A Delsarte–Yudin test of the axes through a regular simplex with 9 vertices as a ground state of exp(−2r)/r on ℝP⁷

N = 9 undirected axes in ℝ⁸ act as classical particles. Two at an angle θ have the distance r = sin θ. The energy E sums exp(−2r)/r over all 36 pairs, and E₀ is its minimum. The candidate is the axes through the vectors in ℝ⁹ with 1 entry 8 and 8 entries −1, normalized, in the hyperplane of zero sum.

Bounds are rounded outwards (lower ones down, upper ones up).

Each has squared length 72. Moving j of the positive entries, in C(1, j) C(8, j) ways, lowers the dot product by 81j, so the inner product of the unit vectors is 1 − (9/8)j. For axes these inner products are squared.

Write exp(−2r)/r as f(t), with t = cos²θ. The zonal polynomials of ℝP⁷ are P₁ = (8t − 1)/7, P₂ = (40t² − 20t + 1)/21, P₃ = (896t³ − 840t² + 180t − 5)/231, … Decimals are calculated from unrounded values, and then rounded.
t | partners n | f | P₁ | P₂ | P₃
1/64 | 8 | 0.1385617 | −1/8 | 17/512 | −233/22528
So E/N = ½ Σ n f = 0.554247. The candidate's structure factors S_k = 1 + Σ n P_k are S₁ = 0, S₂ = 81/64, S₃ = 2583/2816, so it's a 1-design. Any configuration's S_k are sums of squares, and for h = Σ c_k P_k,
2E/N = 9c₀ − h(1) + Σ n (f − h) + Σ_(k≥1) c_k S_k.
A bound needs h ≤ f and c₁, c₂, … ≥ 0.

Equality needs h to touch f at the candidate's value of t, tangentially. That takes degree 1, which the design's strength covers. At t = 1/64, f = 0.1385617 and f′ = 0.2100377, so the tangent is h = 0.1615346 + 0.183783 P₁. The slack f − h = (t − 1/64)² f⁽²⁾(ξ)/2 is nonnegative, like every derivative of f.

Hence E₀/N ≥ (9c₀ − h(1))/2 ≈ (9 × 0.1615346 − 0.3453176)/2. Both slack sums vanish exactly on the candidate, so it is a ground state, and 0.554246 ≤ E₀/N ≤ 0.554247. Newton's products have no negative coefficient on P₁, P₂, …, so the proof works for every f with nonnegative derivatives: the candidate is universally optimal in Cohn and Kumar's sense.